Density-matrix bounds for CaCl as its bond stretches, (7e, 7o)

The bond length is set to r = 2.1, 2.42, 2.9, 3.5, 4.1, 4.8 and 6.1 Å. At each point H is the Coulomb Hamiltonian of 7 electrons in the 7 natural orbitals of a ²A₁ CASSCF/cc-pVDZ solution, with 15 inner orbitals (9 a₁, 3 b₁, 3 b₂) kept full. This finite model is defined by its integrals in double precision, and its lower bounds say nothing about the continuum.

Orbitals at 2.42 Å (C2v labels; main atomic weights; outer means beyond the valence shells):
1 (b₁), 2 (b₂): Cl 3pπ
3 (a₁): Cl 3pσ
4 (a₁): σ on Ca; Ca 4s 81%, Ca 4p 15%
5 (a₁): outer Cl dσ
6 (b₁), 7 (b₂): outer Cl dπ

E(r) is H's lowest doublet eigenvalue, in millihartree (mEh) from −1136.352 hartree. The correlation energy will mean its depth below Φ, the high-spin determinant of these orbitals with most weight in that state. How do the lower bounds hold up along this path, and what do they prove about its shape?

Energy bounds are rounded outwards (lower ones down, upper ones up). The gaps and percentages that follow come from the printed numbers.

⟨H⟩ is linear in the one- and two-electron density matrices (the moments), so its minimum under conditions that every state obeys is a lower bound, here certified in interval arithmetic. The minimizing moments are called the optimum. With annihilators a, occupations n = a†a and their total N, ⟨B†B⟩ ≥ 0 for any linear combination B of monomials aa (D), a†a† (Q) or a†a (G). For aaa (T1) or a†aa (T2), the three-electron terms cancel in ⟨B†B + BB†⟩ ≥ 0. With S_z = S = 1/2, the sum rules are ⟨X(N↑ − 4)⟩ = ⟨X(N↓ − 3)⟩ = ⟨XS₊⟩ = 0 for X = 1 or a†a.

Full CI gives the trial state Ψ (²A₁), which is numerically exact, so the gaps below are the lower bounds' own slack.
r | natural occupations | weight of Φ | correlation energy | E ≤
2.1 Å | 1.99 1.99 1.98 1.00 0.01 0.01 0.01 | 0.98 | 45.5 | 0.111
2.42 Å | 1.99 1.99 1.98 1.00 0.01 0.01 0.01 | 0.98 | 44.1 | −44.242
2.9 Å | 1.99 1.99 1.98 1.00 0.01 0.01 0.01 | 0.98 | 43.5 | −30.792
3.5 Å | 1.99 1.99 1.98 1.00 0.02 0.01 0.01 | 0.98 | 42.9 | 10.830
4.1 Å | 1.99 1.99 1.98 1.00 0.01 0.01 0.01 | 0.98 | 41.9 | 47.513
4.8 Å | 1.99 1.99 1.98 1.00 0.01 0.01 0.01 | 0.98 | 40.9 | 78.704
6.1 Å | 1.99 1.99 1.98 1.00 0.01 0.01 0.01 | 0.98 | 40.5 | 114.331

Lower bounds, with each gap as a share of the correlation energy:
r | DQ | DQG | DQG+T1 | DQG+T1+T2
2.1 Å | −186.0 (409%) | −3.30 (7.5%) | −0.488 (1.3%) | 0.069 (0.092%)
2.42 Å | −225.9 (412%) | −47.70 (7.8%) | −44.890 (1.5%) | −44.284 (0.095%)
2.9 Å | −211.9 (416%) | −34.40 (8.3%) | −31.512 (1.7%) | −30.836 (0.10%)
3.5 Å | −167.6 (416%) | 7.16 (8.6%) | 10.057 (1.8%) | 10.787 (0.10%)
4.1 Å | −125.8 (414%) | 43.84 (8.8%) | 46.676 (2.0%) | 47.473 (0.095%)
4.8 Å | −89.2 (411%) | 75.01 (9.0%) | 77.755 (2.3%) | 78.668 (0.088%)
6.1 Å | −48.8 (403%) | 110.31 (9.9%) | 113.088 (3.1%) | 114.303 (0.069%)
mean seconds | 0.1 | 0.3 | 0.5 | 3.3

Next is the DQG optimum, uncertified. An eigenvalue is the least value of a condition's mean square over B with coefficients of norm 1 (– if above −10⁻⁵).
r | DQG gap | largest difference from Ψ's occupations | T1 eigenvalue | T2 eigenvalue | gap closed by T1
2.1 Å | 3.411 | 0.0032 | −0.0035 | −0.0053 | 82%
2.42 Å | 3.458 | 0.0032 | −0.0034 | −0.0049 | 81%
2.9 Å | 3.608 | 0.0034 | −0.0035 | −0.0050 | 80%
3.5 Å | 3.67 | 0.0034 | −0.0034 | −0.0049 | 79%
4.1 Å | 3.673 | 0.0034 | −0.0033 | −0.0047 | 77%
4.8 Å | 3.694 | 0.0034 | −0.0031 | −0.0042 | 74%
6.1 Å | 4.021 | 0.0083 | −0.0028 | −0.0043 | 69%

At 2.42 Å, Ψ has the leading weights |2221000⟩ 0.980, |1211110⟩ 0.0037, |2111101⟩ 0.0037 (digits are occupations of that point's natural orbitals, in order). The DQG optimum violates T2, for example on orbitals 1 [Cl 3pπ], 3 [Cl 3pσ], 5 [outer Cl dσ] and 6 [outer Cl dπ]. Take B₁ = a†₆↑a₆↓a₃↓ and B₂ = a†₅↑a₆↓a₁↓ (braces are anticommutators).
rounded mean of | Ψ | DQG
{B₁†, B₁} = n₃↓(1−n₆↑)n₆↓ + (1−n₃↓)n₆↑(1−n₆↓) = n₆↑ − n₃↓n₆↑ + n₃↓n₆↓ − n₆↑n₆↓ | 0.0026 | 0.0016
{B₂†, B₂} = n₁↓(1−n₅↑)n₆↓ + (1−n₁↓)n₅↑(1−n₆↓) | 0.0021 | −0.0002
{B₁†, B₂} = −[n₆↓ + (1−n₆↓)]a†₃↓a†₅↑a₆↑a₁↓ = −a†₃↓a†₅↑a₆↑a₁↓ | 0.0016 | 0.0023
The last column's −0.0002 for B₂ is already impossible, and the cross term makes it worse. For B = B₁ − B₂, ⟨B†B + BB†⟩ = 0.0016 − 0.0002 − 2×0.0023 = −0.0032, against 0.0015 in Ψ. Alone, this 2×2 block gives E ≥ −47.52, closing 5.2% of the gap.

That optimum also violates T1, for example on orbitals 1 [Cl 3pπ], 3 [Cl 3pσ], 5 [outer Cl dσ] and 6 [outer Cl dπ]. Take B₁ = a₆↑a₅↓a₁↓ and B₂ = a₅↓a₅↑a₃↓.
rounded mean of | Ψ | DQG
{B₁†, B₁} = n₁↓n₅↓n₆↑ + (1−n₁↓)(1−n₅↓)(1−n₆↑) = 1 − n₁↓ − n₅↓ − n₆↑ + n₁↓n₅↓ + n₁↓n₆↑ + n₅↓n₆↑ | 0.0026 | 0.0022
{B₂†, B₂} = n₃↓n₅↑n₅↓ + (1−n₃↓)(1−n₅↑)(1−n₅↓) | 0.0042 | −0.0003
{B₁†, B₂} = −[n₅↓ + (1−n₅↓)]a†₁↓a†₆↑a₅↑a₃↓ = −a†₁↓a†₆↑a₅↑a₃↓ | 0.0016 | 0.0023
The last column's −0.0003 for B₂ is already impossible, and the cross term makes it worse. For B = B₁ − B₂, ⟨B†B + BB†⟩ = 0.0022 − 0.0003 − 2×0.0023 = −0.0027, against 0.0036 in Ψ. Alone, this 2×2 block gives E ≥ −47.60, closing 2.9% of the gap.

At 6.1 Å, where the DQG gap is largest in mEh, Ψ has the leading weights |2221000⟩ 0.984, |1211110⟩ 0.0031, |2111101⟩ 0.0031. The DQG optimum violates T2, for example on orbitals 1, 2 [Cl 3pπ] and 4 [Ca 4sσ]. Take B₁ = a†₂↑a₄↓a₂↓ and B₂ = a†₁↑a₄↓a₁↓.
rounded mean of | Ψ | DQG
{B₁†, B₁} = (1−n₂↑)n₂↓n₄↓ + n₂↑(1−n₂↓)(1−n₄↓) = n₂↑ − n₂↑n₂↓ − n₂↑n₄↓ + n₂↓n₄↓ | 0.0025 | −0.0006
{B₂†, B₂} = (1−n₁↑)n₁↓n₄↓ + n₁↑(1−n₁↓)(1−n₄↓) | 0.0025 | −0.0006
{B₁†, B₂} = [n₄↓ + (1−n₄↓)]a†₁↑a†₂↓a₂↑a₁↓ = a†₁↑a†₂↓a₂↑a₁↓ | −0.0003 | −0.0018
The last column's −0.0006 for B₁ is already impossible, and the cross term makes it worse. For B = B₁ + B₂, ⟨B†B + BB†⟩ = −0.0006 − 0.0006 − 2×0.0018 = −0.0048, against 0.0044 in Ψ. Alone, this 2×2 block gives E ≥ 110.38, closing 1.7% of the gap.

That optimum also violates T1, for example on orbitals 1 [Cl 3pπ], 3 [Cl 3pσ], 4 [Ca 4sσ], 5 [outer Cl dσ] and 6 [outer Cl dπ]. Take B₁ = a₆↓a₄↓a₃↑ and B₂ = a₅↑a₄↓a₁↓.
rounded mean of | Ψ | DQG
{B₁†, B₁} = n₃↑n₄↓n₆↓ + (1−n₃↑)(1−n₄↓)(1−n₆↓) = 1 − n₃↑ − n₄↓ − n₆↓ + n₃↑n₄↓ + n₃↑n₆↓ + n₄↓n₆↓ | 0.0060 | 0.0062
{B₂†, B₂} = n₁↓n₄↓n₅↑ + (1−n₁↓)(1−n₄↓)(1−n₅↑) | 0.0032 | 0.0010
{B₁†, B₂} = [n₄↓ + (1−n₄↓)]a†₃↑a†₆↓a₅↑a₁↓ = a†₃↑a†₆↓a₅↑a₁↓ | 0.0036 | 0.0042
In the last column the cross term's size exceeds the Cauchy–Schwarz limit √(0.0062×0.0010) = 0.0025. For B = B₁ − 2B₂, ⟨B†B + BB†⟩ = 0.0062 + 4×0.0010 − 4×0.0042 = −0.0066, against 0.0044 in Ψ. Alone, this 2×2 block gives E ≥ 110.36, closing 1.2% of the gap.

One point's lower bound and another's upper bound enclose E(6.1 Å) − E(2.42 Å), which the trial energies put at 158.573.
conditions | at least | at most | width over that
DQG | 110.31 − (−44.242) = 154.552 | 114.331 − (−47.70) = 162.031 | 4.7%
DQG+T1 | 113.088 − (−44.242) = 157.33 | 114.331 − (−44.890) = 159.221 | 1.2%
DQG+T1+T2 | 114.303 − (−44.242) = 158.545 | 114.331 − (−44.284) = 158.615 | 0.044%
DQG proves that 2.42 Å is the lowest of these points in this orbital space, whereas DQ cannot rule out 2.1 Å, 2.9 Å, 3.5 Å, 4.1 Å, 4.8 Å or 6.1 Å.